The Hartree–Fock weight in psoralen, from energy moments

Psoralen, C₁₁H₆O₃, has the SMILES O=c1ccc2cc3ccoc3cc2o1, whose order numbers its heavy atoms. It is held planar, with these (y, z) in Å: O1 (1.30, 4.32), C2 (0.67, 3.29), C3 (−0.79, 3.17), C4 (−1.40, 1.96), C5 (−0.63, 0.74), C6 (−1.22, −0.54), C7 (−0.40, −1.66), C8 (−0.60, −3.10), C9 (0.64, −3.65), O10 (1.63, −2.69), C11 (1.00, −1.48), C12 (1.63, −0.25), C13 (0.78, 0.86), O14 (1.38, 2.09). Hydrogens lie on the outer bisectors, with C–H = 1.09 Å. Ĥ is the Coulomb Hamiltonian of 8 of its 16 valence π electrons (88 electrons in all are frozen) in 8 orbitals: π₅² π₆² π₇² π₈² of Hartree–Fock (RHF) in 6-31G, and the lowest 4 of the 6 virtual π combinations closest to the STO-3G space. Its rounded integrals define a finite-basis problem, not the continuum one. Energies are in mEh, with totals counted from E(RHF) = −644.341 Eh. The Fock levels are π₅ −439 (20% each on C4 and C7), π₆ −418 (22% on C12), π₇ −333 (21% on C6), π₈ −314, π₉ 118 (23% on C4), π₁₀ 168 (26% on C13), π₁₁ 223 (24% on C2) and π₁₂ 281 (28% on C8). Percentages are uncertified weights of orbitals on atoms and, below, of vectors in excitations i → a of the RHF determinant (only the largest are listed).

ψ is the lowest of 1764 ¹A′ states (in Cs), with energy E₀. Bound w = |⟨Φ|ψ⟩|², for the RHF determinant Φ, from its Lanczos coefficients a_k (diagonal) and b_k, which encode its energy moments, and a sharp floor under the second level. Bounds are rounded outwards. Widths are taken from the printed bounds; other table entries, intermediate steps and diagnostics use unrounded values.

As exceptions, (V/D)², the share of the variance and the share of the slack come from the printed numbers.

The second ¹A′ level (64% π₈ → π₉), rounded down, is β = 204. A verified Cholesky factorization of Ĥ − β plus a rank-one term proves that only ψ lies below it (this step needs the whole matrix, and is not timed below). So w is Φ's whole weight below 204. These are the heaviest excitations in ψ, each with the norm V and mean energy D of its part of ĤΦ, and the first-order weight (V/D)² (all uncertified):
excitation | coupling V | energy D | (V/D)² | weight in ψ
π₈² → π₁₀² | 49 | 589 | 0.0069 | 0.0075
π₆ π₈ → π₁₀ π₁₂ | 54 | 893 | 0.0037 | 0.0070
π₇ π₈ → π₉ π₁₀ | 41 | 593 | 0.0048 | 0.0054
π₇² → π₉² | 40 | 590 | 0.0046 | 0.0053
π₇ π₈ → π₁₀ π₁₁ | 44 | 709 | 0.0039 | 0.0033

Their V² make up 26% of the variance, b₁² = 201.01². With a₁ = 0, Cantelli's inequality gives w ≥ 204²/(204² + 201.01²) ≈ 0.507. Next, a₂ = 760.37, so the Ritz values are 380.185 ∓ √(380.185² + 201.01²) = −49.87 and 810.24. As E₀ is below the first, averaging (Ĥ − 810.24)² in Φ gives w ≤ (201.01² + 810.24²)/860.11² ≈ 0.943 (Gauss). For the other side, the pivots of the Lanczos matrix minus β start from d₁ = −204, with d₂ = 760.37 − 204 + 201.01²/204 = 754.4. Closing the chain with a* = β + b₂²/d₂ = 204 + 315.01²/754.4 = 335.5 makes β an eigenvalue, with the levels −69.1, 204 and 961 (Gauss–Radau) and the lowest eigenvector (1, −0.3440, 0.2678). No spectrum with these moments has less weight below β (Chebyshev–Markov–Stieltjes), so w ≥ 1/(1 + 0.3440² + 0.2678²) ≈ 0.840.

Repeating this for 8 steps (11 ms to find a_k and b_k), the lowest levels also enclose E₀ (Lehmann, Ritz). The last column uses the uncertified w = 0.92110:
k | a_k | b_k | d_k | a* | E₀ ≥ | E₀ ≤ | w ≥ | w ≤ | width/(1 − w)
1 | 0 | 201 | −204 | 6 | −198.1 | 0 | 0.507 | 1 | 6.2
2 | 760 | 315 | 754 | 336 | −69.2 | −49.8 | 0.840 | 0.943 | 1.3
3 | 1258 | 508 | 922 | 484 | −57.8 | −54.6 | 0.905 | 0.928 | 0.29
4 | 1360 | 675 | 876 | 724 | −56.29 | −55.49 | 0.9164 | 0.9235 | 0.090
5 | 1684 | 706 | 960 | 723 | −55.94 | −55.72 | 0.9197 | 0.9220 | 0.029
6 | 1819 | 874 | 1095 | 901 | −55.848 | −55.783 | 0.92064 | 0.92143 | 0.010
7 | 1917 | 861 | 1016 | 934 | −55.824 | −55.803 | 0.92094 | 0.92124 | 0.0038
8 | 2005 | 961 | 1072 | 1066 | −55.8167 | −55.8094 | 0.92104 | 0.92116 | 0.0015

At k = 3, 70% of the slack is in the lower bound, whose spectrum puts 0.036 at 204. The true second level has 9.0×10⁻⁵, and the heaviest excited levels have 0.0033 at 466 (33% π₅ → π₁₂), 0.0036 at 614 (11% π₇² → π₉ π₁₁) and 0.0058 at 642 (5.2% π₅ π₇ → π₉ π₁₀), uncertified. Lowering β to 74 or −4 would leave w ≥ 0.860 or 0.653. Knowing E₀ = −55.81 would give Eckart's w ≥ 204/259.81 ≈ 0.785, and Gordon's w ≤ 1/(1 + (55.81/201.01)²) ≈ 0.929, and then [0.908, 0.923] at k = 2, [0.9189, 0.9216] at k = 3 and [0.92054, 0.92123] at k = 4.